Raising a lower bound with many small moment matrices: 5 electrons in 6 orbitals of H₂Al···H···H with H1 1.78 Å from Al and 1.01 Å from H5

The reacting complex H₂Al···H···H, with H1 1.78 Å from Al and 1.01 Å from H5, in a straight line. Bond lengths in Å: Al–H3 1.55. We keep 5 electrons in 6 localized ROHF/def2-SVP orbitals of the doublet, and freeze the other 12. Filled in the mean field: 1 = σ(Al–H1–H5), 2 = σ(Al–H3). Half filled: 3 = sp(Al) − s(H5). Empty: 4 = p(Al), 5 = σ*(Al–H1–H5), 6 = σ*(Al–H3).

Let a_p and b_p remove an up and a down electron from orbital p, and E_pq = a_p†a_q + b_p†b_q. Then H = Σ h_pq E_pq + ½ Σ (pq|rs) (E_pq E_rs − δ_qr E_ps) is defined by these rounded integrals, with h_pq = h_qp and (pq|rs) = (qp|rs) = (rs|pq). Any others are set to zero. That can drop small repulsion integrals, apart from their mean field, which we add to h. With that and the rounding, this H is only a model of the active space. Energies are in millihartree.
h11 = −1838, h22 = −1643, h33 = −1393, h44 = −1176, h55 = −1165, h66 = −1036, h12 = −30, h13 = −29, h15 = 148, h16 = −33, h23 = −35, h25 = −17, h26 = 65, h35 = −4, h36 = −63, h56 = −89
(11|11) = 532, (11|22) = 196, (11|33) = 398, (11|44) = 233, (11|55) = 473, (11|66) = 216, (22|22) = 550, (22|33) = 207, (22|44) = 279, (22|55) = 227, (22|66) = 435, (33|33) = 375, (33|44) = 230, (33|55) = 361, (33|66) = 219, (44|44) = 312, (44|55) = 251, (44|66) = 278, (55|55) = 455, (55|66) = 240, (66|66) = 392
(13|13) = 97, (15|15) = 106, (24|24) = 20, (26|26) = 95, (34|34) = 16, (35|35) = 75, (45|45) = 18, (46|46) = 20, (56|56) = 16
(11|13) = −18, (11|15) = −114, (11|23) = 26, (11|25) = 18, (11|26) = 16, (11|35) = −64, (22|13) = 42, (22|16) = 17, (22|23) = −38, (22|25) = −20, (22|26) = −98, (22|35) = 53, (22|36) = 41, (22|56) = 48, (33|13) = −38, (33|23) = 21, (33|35) = −58, (44|13) = 49, (44|26) = 23, (44|35) = 47, (55|15) = −107, (55|23) = 20, (55|25) = 17, (55|26) = 15, (55|35) = −41, (66|13) = 44, (66|23) = −24, (66|26) = −69, (66|35) = 49, (66|36) = 22, (66|56) = 27
(13|15) = −27, (13|35) = 68, (23|26) = 23, (24|46) = 17, (25|26) = 22, (26|36) = −18, (26|56) = −18, (34|45) = 16

E₀ is the lowest energy of this finite-basis H for 5 electrons with total spin 1/2. ⟨H⟩ is linear in the moments γ_pq = ⟨E_pq⟩ and Γ(pq|rs) = ⟨E_pq E_rs⟩ − δ_qr γ_ps, the spin-free one- and two-electron reduced density matrices (RDMs). As H is real, we can take the state to be real, with γ_pq = γ_qp and Γ(pq|rs) = Γ(rs|pq) = Γ(qp|sr). Minimizing ⟨H⟩ over all values of the moments that meet a chosen set of necessary conditions is a semidefinite program, and gives a lower bound (the variational 2-RDM method, or bootstrap).

Our operators are the excitations E_pq, the triplet excitations M_pq = √6 b_p†a_q, the singlet pairs S_pq = b_q a_p + b_p a_q, the triplet pairs T_pq = √6 a_q a_p, the hole pairs S† and T†, and c_p = √2 a_p and c†. The square roots only clear fractions. Averaging a state over all directions of its spin leaves γ and Γ unchanged, so we always do so, for trial states too. Then γ and Γ determine the averages of our operators' products. Normal ordering gives
⟨S_pq†S_rs⟩ = Γ(pr|qs) + Γ(ps|qr)

The N-representability conditions that we impose are:
- Sum rules, two for the number of electrons and one for the total spin: Σ γ_pp = 5, Σ_r Γ(pq|rr) = 4γ_pq and Σ Γ(pq|qp) = −4.
- Box bounds: 0 ≤ γ_pp ≤ 2, 0 ≤ Γ(pp|qq) ≤ 4, and any other γ is within ±1 and Γ within ±2.
- ⟨A†A⟩ ≥ 0 for each single operator A above.
- The square O†O has ⟨O†O⟩ ≥ 0 for every real combination O of the operators in a chosen basis, so that their moment matrix ⟨A†B⟩ is positive semidefinite. It has a block for each type of operator, and the constant 1 counts as type E. Complete blocks give the P (S, T), Q (S†, T†) and G (E, M) conditions.

This H is small enough to diagonalize, so we do that first. To make a trial state, we take the main kets of the exact lowest state, and optimize and round their amplitudes. This trial state, which we don't normalize, gives an upper bound. In its kets, pq creates the singlet pair a_p†b_q† + a_q†b_p†, pp creates a_p†b_p†, and a lone p creates a_p†.
ψ = 100|11 22 3⟩ − 10|13 22 5⟩ − 9|22 55 3⟩ − 8|11 66 3⟩ − 5|15 22 3⟩ + 3|11 33 6⟩ − 3|22 33 5⟩ + 2|11 22 5⟩ − 2|11 44 3⟩ − 2|11 56 3⟩ − 2|11 66 2⟩
Its energy is U ≈ −5405.881, and its correlation energy, counted from its first ket, is 30. The orbitals hold 1.97, 1.98, 1.00, 0.00, 0.03 and 0.01 electrons, each rounded separately. By the gap we mean U minus the lower bound, and by a gain or loss a rise or fall of the lower bound. We also solve with complete blocks beforehand, and use that bound and E₀ to judge our progress and decide when to stop.

We start with these operators in the basis:
Complete blocks: E, M, T, T†
The bound is then −5424.63.

Small matrices are cheaper than large ones, so instead of enlarging that basis we now choose small sets of operators of one type, and require each set's own moment matrix to be positive semidefinite. Sets may overlap. A step can start a new set, extend one, or merge two, and its cost is the number of new entries below the diagonal. At each step we look for moves that would rule out the current minimizer, and shortlist them by cheap estimates that use ψ. We try each candidate by solving again, and keep the one that gains most for its cost. Those that we show or work through are picked afterwards: the best of each sort of move, and a random sample of the others. Choices are made before rounding, and ties or very near ties are broken arbitrarily. Gains, losses and computed bounds follow from the rounded gaps, so a very small gain or loss shows as zero. Moments, matrix entries, weights and other diagnostics are each rounded from unrounded values, so they can disagree in the last digits, or show as zero when small. Numbers are computed in floating point unless they are called proved. Proved bounds are rounded outwards, and the windows between them come from the printed numbers, as do percentages. By the minimizer we mean the optimal moments, taken near their analytic centre if they aren't unique.

Steps 1 to 12, showing only what we keep:
step | gap | choice | cost | gain
1 | 18.75 | start {S33, S44} | 1 | 2.79
2 | 15.96 | start {S11†, S33†} | 1 | 2.05
3 | 13.91 | start {S33, S55} | 1 | 1.23
4 | 12.68 | add S55† to {S11†, S33†} | 2 | 1.42
5 | 11.26 | start {S22, S44} | 1 | 0.63
6 | 10.63 | start {S34, S45} | 1 | 0.39
7 | 10.24 | merge {S33, S44} and {S33, S55} | 1 | 0.33
8 | 9.91 | add S35 to {S22, S44} | 2 | 0.56
9 | 9.35 | start {S15, S33} | 1 | 0.20
10 | 9.15 | add S66 to {S22, S35, S44} | 3 | 0.45
11 | 8.70 | start {S14, S34} | 1 | 0.11
12 | 8.59 | start {S34, S46} | 1 | 0.10

Step 13. The gap is 8.49. We try 23 candidates, and show 8.
The off-diagonal moments that lower the minimizer's energy most, relative to ψ, are Γ(13|22) = −0.05 (0.00 in ψ; coefficient 84 in ⟨H⟩, counting every term with this moment), Γ(22|26) = 0.016 (0.000 in ψ; coefficient −196 in ⟨H⟩) and Γ(15|15) = −0.204 (−0.174 in ψ; coefficient 106 in ⟨H⟩).
The minimizer has Γ(24|24) = −0.137 (−0.04 in ψ; coefficient 20 in ⟨H⟩), Γ(45|45) = −0.0148 (0.000 in ψ; coefficient 18 in ⟨H⟩), Γ(22|22) = 1.96, Γ(25|25) = 0.00, Γ(44|44) = 0.0110 and Γ(55|55) = 0.032. For O = S44 + 0.4 S55 + 0.07 S22,
⟨O†O⟩ = 2Γ(44|44) + 0.32Γ(55|55) + 0.0098Γ(22|22) + 1.6Γ(45|45) + 0.28Γ(24|24) + 0.112Γ(25|25) = 0.0220 + 0.0102 + 0.0192 − 0.0237 − 0.0384 + 0.0000 = −0.0107, against 0.015 in ψ.
candidate | a violated O | ⟨O†O⟩ | in ψ | cost | gain
merge {S34, S45} and {S34, S46} | S45 − S46 | −0.016 | 0 | 1 | 0.03
add S11 to {S33, S44, S55} | S33 + 0.9 S55 + 0.1 S11 | −0.031 | 0.0083 | 3 | 0.28
add S22 to {S33, S44, S55} | S44 + 0.4 S55 + 0.07 S22 | −0.011 | 0.015 | 3 | 0.04
add S36 to {S15, S33} | S36 − 0.6 S33 | −0.0084 | 0.0044 | 2 | 0.03
add S55 to {S15, S33} | S15 − 0.8 S33 − 0.4 S55 | −0.0064 | 0.011 | 2 | 0.11
add S45 to {S34, S46} | S45 − S46 | −0.016 | 0 | 2 | 0.03
add S15† to {S11†, S33†, S55†} | S11† − 0.9 S15† + 0.5 S33† + 0.1 S55† | −0.012 | 0.0033 | 3 | 0.27
start {S13, S15} | S15 − 0.03 S13 | −0.0010 | 0.00086 | 1 | 0.05
We add S11 to {S33, S44, S55}.

The dual solution is a certificate: it writes ⟨H⟩ as the bound plus nonnegative terms, such as weighted squares. A term's slack is its value in ψ, so the slacks add up to the gap and show where the bound, or ψ, falls short. In a tight certificate, an operator's square can therefore have a large weight only if the operator nearly annihilates ψ. A certificate's split into squares isn't unique, so squares that we quote in different places can come from different splits.

Step 14. The gap is 8.21. We try 23 candidates, and show 8.
Terms with most slack, taking at most one from each block: the square of E13 + 0.97 E35 − 0.93 E11 + 1.76 + … with weight 95 has 1.5; the square of M15 + 0.35 M11 − 0.13 M13 − 0.11 M22 + … with weight 98 has 1.2.
candidate | a violated O | ⟨O†O⟩ | in ψ | cost | gain
merge {S34, S45} and {S14, S34} | S45 + 0.3 S14 | −0.0012 | 0.00007 | 1 | 0.05
add S26 to {S11, S33, S44, S55} | S26 + 0.8 S33 | −0.013 | 0.0067 | 4 | 0.12
add S66 to {S11, S33, S44, S55} | S33 − 0.7 S66 | −0.059 | 0.020 | 4 | 0.02
add S15† to {S11†, S33†, S55†} | S11† − 0.9 S15† + 0.5 S33† + 0.1 S55† | −0.012 | 0.0033 | 3 | 0.26
start {S13, S15} | S15 − 0.03 S13 | −0.0010 | 0.00086 | 1 | 0.07
start {S22, S33, S66} | S33 − S66 − 0.1 S22 | −0.095 | 0.011 | 3 | 0.02
start {S33, S66} | S33 − 0.7 S66 | −0.059 | 0.020 | 1 | 0.02
start {S45, S46} | S45 − S46 | −0.016 | 0 | 1 | 0.03
We add S15† to {S11†, S33†, S55†}.

Step 15. The gap is 7.95. We try 23 candidates, and show 7.
Slack in each block or other part of the certificate, leaving out any that rounds to zero: E 3.9, M 2.9, S 0.8, S† 0.1, T 0.3.
candidate | a violated O | ⟨O†O⟩ | in ψ | cost | gain
merge {S34, S45} and {S14, S34} | S45 + 0.4 S14 | −0.0018 | 0.00012 | 1 | 0.07
add S13 to {S15, S33} | S15 − 0.03 S13 | −0.0010 | 0.00086 | 2 | 0.10
add S66 to {S11, S33, S44, S55} | S33 − 0.8 S66 | −0.067 | 0.024 | 4 | 0.03
start {S13, S15} | S15 − 0.03 S13 | −0.0010 | 0.00086 | 1 | 0.10
start {S22, S33, S66} | S33 − S66 − 0.1 S22 | −0.10 | 0.011 | 3 | 0.02
start {S26, S44} | S26 + 0.3 S44 | −0.0025 | 0.00053 | 1 | 0.03
start {S33, S56} | S33 − S56 | −0.017 | 0.0085 | 1 | 0.01
We start {S13, S15}.

Step 16. The gap is 7.85. We try 23 candidates, and show 8.
The minimizer has Γ(24|24) = −0.139 (−0.04 in ψ; coefficient 20 in ⟨H⟩), Γ(14|14) = 0.075 (0.00 in ψ; coefficient 0 in ⟨H⟩), Γ(11|11) = 1.96, Γ(12|12) = 0.00, Γ(22|22) = 1.97 and Γ(44|44) = 0.0110. For O = S44 + 0.07 S22 − 0.04 S11,
⟨O†O⟩ = 2Γ(44|44) + 0.0098Γ(22|22) + 0.0032Γ(11|11) + 0.28Γ(24|24) − 0.16Γ(14|14) − 0.0112Γ(12|12) = 0.0220 + 0.0193 + 0.0063 − 0.0389 − 0.0120 + 0.0000 = −0.0033, against 0.016 in ψ.
candidate | a violated O | ⟨O†O⟩ | in ψ | cost | gain
merge {S34, S45} and {S14, S34} | S45 + 0.3 S14 | −0.0017 | 0.00007 | 1 | 0.07
add S46 to {S34, S45} | S45 − S46 | −0.017 | 0 | 2 | 0.04
add S11 to {S22, S35, S44, S66} | S44 + 0.3 S35 + 0.06 S22 − 0.04 S11 | −0.0074 | 0.014 | 4 | 0.06
add S15 to {S22, S35, S44, S66} | S15 + 0.9 S44 + 0.07 S22 | −0.021 | 0.012 | 4 | 0.04
add S45 to {S34, S46} | S45 − S46 | −0.017 | 0 | 2 | 0.04
add S26 to {S11, S33, S44, S55} | S26 + 0.7 S33 | −0.010 | 0.0054 | 4 | 0.11
add S35 to {S13, S15} | S15 − 0.2 S35 − 0.06 S13 | −0.00091 | 0.0010 | 2 | 0.08
start {S26, S33} | S26 + 0.7 S33 | −0.010 | 0.0054 | 1 | 0.04
We merge {S34, S45} and {S14, S34}.

Step 17. The gap is 7.78. We try 24 candidates, and show 7.
candidate | a violated O | ⟨O†O⟩ | in ψ | cost | gain
merge {S34, S46} and {S14, S34, S45} | S45 − S46 + 0.1 S14 | −0.020 | <0.0001 | 2 | 0.04
add S66 to {S15, S33} | S33 − 0.7 S66 | −0.051 | 0.020 | 2 | 0.01
add S35 to {S13, S15} | S15 − 0.2 S35 − 0.06 S13 | −0.00080 | 0.0010 | 2 | 0.07
add S55 to {S13, S15} | S15 − 0.1 S55 | −0.00061 | 0.0015 | 2 | 0.08
start {S22, S33, S66} | S33 − S66 − 0.1 S22 | −0.084 | 0.011 | 3 | 0.01
start {S33, S56} | S33 − S56 | −0.016 | 0.0085 | 1 | 0.00
start {S45, S46} | S45 − S46 | −0.019 | 0 | 1 | 0.04
We start {S45, S46}.

Step 18. The gap is 7.74. We try 24 candidates, and show 5.
The minimizer has Γ(24|24) = −0.139 (−0.04 in ψ; coefficient 20 in ⟨H⟩), Γ(14|14) = 0.085 (0.00 in ψ; coefficient 0 in ⟨H⟩), Γ(11|11) = 1.96, Γ(12|12) = 0.00, Γ(22|22) = 1.97 and Γ(44|44) = 0.0108. For O = S44 + 0.07 S22 − 0.04 S11,
⟨O†O⟩ = 2Γ(44|44) + 0.0098Γ(22|22) + 0.0032Γ(11|11) + 0.28Γ(24|24) − 0.16Γ(14|14) − 0.0112Γ(12|12) = 0.0216 + 0.0193 + 0.0063 − 0.0389 − 0.0136 + 0.0000 = −0.0053, against 0.016 in ψ.
candidate | a violated O | ⟨O†O⟩ | in ψ | cost | gain
add S11 to {S22, S35, S44, S66} | S44 + 0.07 S22 − 0.04 S11 | −0.0053 | 0.016 | 4 | 0.07
add S36 to {S11, S33, S44, S55} | S36 − 0.8 S44 − 0.3 S55 | −0.025 | 0.0094 | 4 | 0.08
add S55 to {S13, S15} | S15 − 0.1 S55 | −0.00063 | 0.0015 | 2 | 0.09
start {S15, S44} | S15 + 0.5 S44 | −0.0091 | 0.0015 | 1 | 0.05
start {S33, S36} | S36 − 0.8 S33 | −0.013 | 0.0045 | 1 | 0.02
We add S55 to {S13, S15}.

Step 19. The gap is 7.65. We try 23 candidates, and show 7.
The minimizer has Γ(35|36) = 0.0099 (0.000 in ψ; coefficient 0 in ⟨H⟩), Γ(33|33) = 0.003, Γ(55|66) = 0.016 and Γ(56|65) = −0.009. For O = S33 − S56,
⟨O†O⟩ = 2Γ(33|33) + [Γ(55|66) + Γ(56|65)] − 4Γ(35|36) = 0.006 + 0.007 − 0.040 = −0.027, against 0.0085 in ψ.
candidate | a violated O | ⟨O†O⟩ | in ψ | cost | gain
add S66 to {S15, S33} | S33 − 0.7 S66 | −0.048 | 0.020 | 2 | 0.01
add S11 to {S22, S35, S44, S66} | S44 + 0.07 S22 − 0.04 S11 | −0.0056 | 0.016 | 4 | 0.08
add S26 to {S22, S35, S44, S66} | S26 + 0.9 S44 + 0.05 S22 | −0.010 | 0.0046 | 4 | 0.06
add S11 to {S13, S15, S55} | S15 − 0.3 S55 − 0.03 S11 | −0.00083 | 0.0012 | 3 | 0.16
add S44† to {S11†, S15†, S33†, S55†} | S11† − 0.7 S15† + 0.5 S33† + 0.1 S55† − 0.05 S44† | −0.0068 | 0.013 | 4 | 0.08
start {S26, S33} | S26 + 0.7 S33 | −0.011 | 0.0054 | 1 | 0.05
start {S33, S56} | S33 − S56 | −0.027 | 0.0085 | 1 | 0.01
We add S11 to {S13, S15, S55}.

Step 20. The gap is 7.49. We try 23 candidates, and show 6.
The minimizer has Γ(23|63) = −0.0059 (0.001 in ψ; coefficient 0 in ⟨H⟩), Γ(22|66) = 0.001, Γ(26|62) = 0.000 and Γ(33|33) = 0.004. For O = S26 + 0.8 S33,
⟨O†O⟩ = [Γ(22|66) + Γ(26|62)] + 1.28Γ(33|33) + 3.2Γ(23|63) = 0.0010 + 0.0051 − 0.0189 = −0.0128, against 0.0067 in ψ.
candidate | a violated O | ⟨O†O⟩ | in ψ | cost | gain
merge {S15, S33} and {S11, S13, S15, S55} | S15 − 0.8 S33 − 0.6 S55 − 0.07 S11 − 0.03 S13 | −0.0067 | 0.0066 | 3 | 0.03
add S26 to {S15, S33} | S26 + 0.8 S33 | −0.013 | 0.0067 | 2 | 0.08
add S26 to {S22, S35, S44, S66} | S26 + 0.9 S44 + 0.05 S22 | −0.011 | 0.0046 | 4 | 0.07
add S33 to {S22, S35, S44, S66} | S33 − 0.7 S66 | −0.048 | 0.020 | 4 | 0.02
add S26 to {S11, S33, S44, S55} | S26 + 0.8 S33 | −0.013 | 0.0067 | 4 | 0.14
start {S26, S33} | S26 + 0.8 S33 | −0.013 | 0.0067 | 1 | 0.06
We start {S26, S33}.

Step 21. The gap is 7.43. We try 24 candidates, and show 6.
The minimizer has Γ(11|55) = 0.002 (0.017 in ψ). For A = S15 and B = S26,
⟨A†A⟩ = Γ(11|55) + Γ(15|51) = 0.0009
⟨A†B⟩ = Γ(12|56) + Γ(16|52) = 0.0035, ⟨B†B⟩ = Γ(22|66) + Γ(26|62) = 0.0006
So O = A − B has ⟨O†O⟩ = −0.0055, against 0.0015 in ψ.
candidate | a violated O | ⟨O†O⟩ | in ψ | cost | gain
merge {S15, S33} and {S26, S33} | S15 − S26 | −0.0055 | 0.0015 | 1 | 0.02
merge {S11, S33, S44, S55} and {S26, S33} | S26 + 0.7 S44 + 0.3 S55 | −0.011 | 0.0040 | 3 | 0.08
add S11 to {S22, S35, S44, S66} | S44 + 0.07 S22 − 0.04 S11 | −0.0057 | 0.016 | 4 | 0.08
add S15 to {S22, S35, S44, S66} | S15 + S44 + 0.1 S22 | −0.019 | 0.027 | 4 | 0.05
add S56 to {S22, S35, S44, S66} | S44 + S56 + 0.1 S22 | −0.024 | 0.015 | 4 | 0.11
start {S26, S44} | S26 + 0.4 S44 | −0.0035 | 0.00063 | 1 | 0.04
We start {S26, S44}.

Step 22. The gap is 7.39. We try 24 candidates, and show 6.
The minimizer has Γ(11|55) = 0.002 (0.017 in ψ), Γ(14|54) = −0.0067 (0.000 in ψ; coefficient 0 in ⟨H⟩), Γ(15|51) = −0.001 and Γ(44|44) = 0.011. For O = S15 + 0.5 S44,
⟨O†O⟩ = [Γ(11|55) + Γ(15|51)] + 0.5Γ(44|44) + 2Γ(14|54) = 0.0010 + 0.0055 − 0.0134 = −0.0069, against 0.0015 in ψ.
candidate | a violated O | ⟨O†O⟩ | in ψ | cost | gain
merge {S15, S33} and {S26, S33} | S15 − S26 | −0.0044 | 0.0015 | 1 | 0.00
merge {S11, S33, S44, S55} and {S26, S33} | S26 + 0.7 S33 + 0.6 S55 + 0.07 S11 | −0.010 | 0.0064 | 3 | 0.04
add S55 to {S22, S35, S44, S66} | S44 + 0.4 S55 + 0.07 S22 | −0.0082 | 0.015 | 4 | 0.06
add S56 to {S22, S35, S44, S66} | S44 + S56 + 0.1 S22 | −0.029 | 0.015 | 4 | 0.11
add S44† to {S11†, S15†, S33†, S55†} | S11† − 0.8 S15† + 0.5 S33† + 0.1 S55† − 0.05 S44† | −0.0072 | 0.013 | 4 | 0.07
start {S15, S44} | S15 + 0.5 S44 | −0.0069 | 0.0015 | 1 | 0.02
We add S56 to {S22, S35, S44, S66}.

Step 23. The gap is 7.28. We try 24 candidates, and show 8.
The minimizer has Γ(24|24) = −0.132 (−0.04 in ψ; coefficient 20 in ⟨H⟩), Γ(14|14) = 0.082 (0.00 in ψ; coefficient 0 in ⟨H⟩), Γ(11|11) = 1.96, Γ(12|12) = 0.00, Γ(22|22) = 1.97 and Γ(44|44) = 0.0097. For O = S44 + 0.07 S22 − 0.04 S11,
⟨O†O⟩ = 2Γ(44|44) + 0.0098Γ(22|22) + 0.0032Γ(11|11) + 0.28Γ(24|24) − 0.16Γ(14|14) − 0.0112Γ(12|12) = 0.0194 + 0.0193 + 0.0063 − 0.0370 − 0.0131 + 0.0000 = −0.0051, against 0.016 in ψ.
candidate | a violated O | ⟨O†O⟩ | in ψ | cost | gain
merge {S15, S33} and {S11, S13, S15, S55} | S15 − 0.8 S33 − 0.6 S55 − 0.07 S11 − 0.03 S13 | −0.0074 | 0.0066 | 3 | 0.04
merge {S11, S33, S44, S55} and {S26, S33} | S26 + 0.8 S33 + 0.6 S55 + 0.07 S11 | −0.010 | 0.0076 | 3 | 0.05
add S24 to {S34, S46} | S34 − 0.4 S24 | −0.0034 | 0.00039 | 2 | 0.03
add S26 to {S11, S33, S44, S55} | S26 + 0.8 S33 + 0.6 S55 + 0.07 S11 | −0.010 | 0.0076 | 4 | 0.05
add S11 to {S22, S35, S44, S56, S66} | S44 + 0.07 S22 − 0.04 S11 | −0.0051 | 0.016 | 5 | 0.08
add S36 to {S22, S35, S44, S56, S66} | S36 + 0.7 S56 + 0.05 S22 | −0.012 | 0.0086 | 5 | 0.11
add S35† to {S11†, S15†, S33†, S55†} | S11† − 0.8 S15† + 0.5 S33† + 0.1 S55† − 0.06 S35† | −0.0031 | 0.0018 | 4 | 0.07
start {S24, S34} | S34 − 0.4 S24 | −0.0034 | 0.00039 | 1 | 0.02
We add S36 to {S22, S35, S44, S56, S66}.

Step 24. The gap is 7.17. We try 19 candidates, and show 5.
candidate | a violated O | ⟨O†O⟩ | in ψ | cost | gain
merge {S11, S33, S44, S55} and {S26, S33} | S26 + 0.7 S44 + 0.4 S55 | −0.0072 | 0.0062 | 3 | 0.06
add S33 to {S22, S35, S36, S44, S56, S66} | S33 − 0.8 S66 | −0.10 | 0.024 | 6 | 0.05
add S44† to {S11†, S15†, S33†, S55†} | S11† − 0.8 S15† + 0.4 S33† + 0.1 S55† − 0.04 S44† | −0.0062 | 0.010 | 4 | 0.07
start {S15, S44} | S15 + 0.5 S44 | −0.0050 | 0.0015 | 1 | 0.01
start {S33, S66} | S33 − 0.8 S66 | −0.10 | 0.024 | 1 | 0.02
We merge {S11, S33, S44, S55} and {S26, S33}.

We stop here, because our limited search finds no candidate that gains much for its cost, though a wider one might. We end with 9 sets and 44 entries, for which the bound is −5412.99 and the gap is 7.11:
set | loss if removed
S15, S33 | 0.00
S34, S46 | 0.17
S14, S34, S45 | 0.87
S45, S46 | 0.08
S11, S13, S15, S55 | 0.33
S26, S44 | 0.00
S22, S35, S36, S44, S56, S66 | 2.43
S11, S26, S33, S44, S55 | 5.36
S11†, S15†, S33†, S55† | 3.15
Merging all the sets of each type would take 126 entries and leave a gap of 6.73.

Completing every block, which gives all of P, Q and G, would leave a gap of 5.37. Adding the T1 and T2 conditions as well, ⟨O†O + OO†⟩ ≥ 0 for every cubic O, would leave 0.881.

The sum-of-squares certificate for the conditions that we chose, rounded to rational numbers and verified in exact arithmetic, proves E₀ ≥ −5413.00. These are some of its main squares:
weight | operator | slack
227 | E26 − 0.28 E22 − 0.26 E66 + 0.6 + … | 0.4
147 | M15 − 0.1 M33 − 0.1 M51 − 0.08 M35 + … | 0.6
123 | E11 + 0.84 E55 − 0.69 E22 − 1.2 + … | 0.9
91 | E13 + 0.7 E35 − 0.32 E22 + 0.96 + … | 1.0
86 | M26 + 0.18 M22 − 0.1 M44 − 0.09 M62 + … | 0.4
43 | S15† − 0.8 S11† − 0.37 S33† − 0.08 S55† | 0.1
The sum E22 + E66 counts the electrons in σ(Al–H3) and σ*(Al–H3) together, and that number fluctuates much less than its parts: its variance is 0.0036 in ψ, against 0.033 for E22 alone.
To see why M15 and M51 go together, note that M15|22 55 3⟩ = −M51|11 22 3⟩. These kets have amplitudes −9 and 100 in ψ, so they cancel in M15 − 0.09 M51. Its square averages to 0.032 in ψ, against 0.079 for M15 alone.
The sum E11 + E55 counts the electrons in σ(Al–H1–H5) and σ*(Al–H1–H5) together, and that number fluctuates much less than its parts: its variance is 0.0020 in ψ, against 0.048 for E11 alone.

With the trial state, we have proved −5413.00 ≤ E₀ ≤ −5405.88, a window of 7.12, or 24% of ψ's correlation energy. Our earlier diagonalization gave E₀ ≈ −5406.60, so the lower bound is off by 6.40 and the upper by 0.72.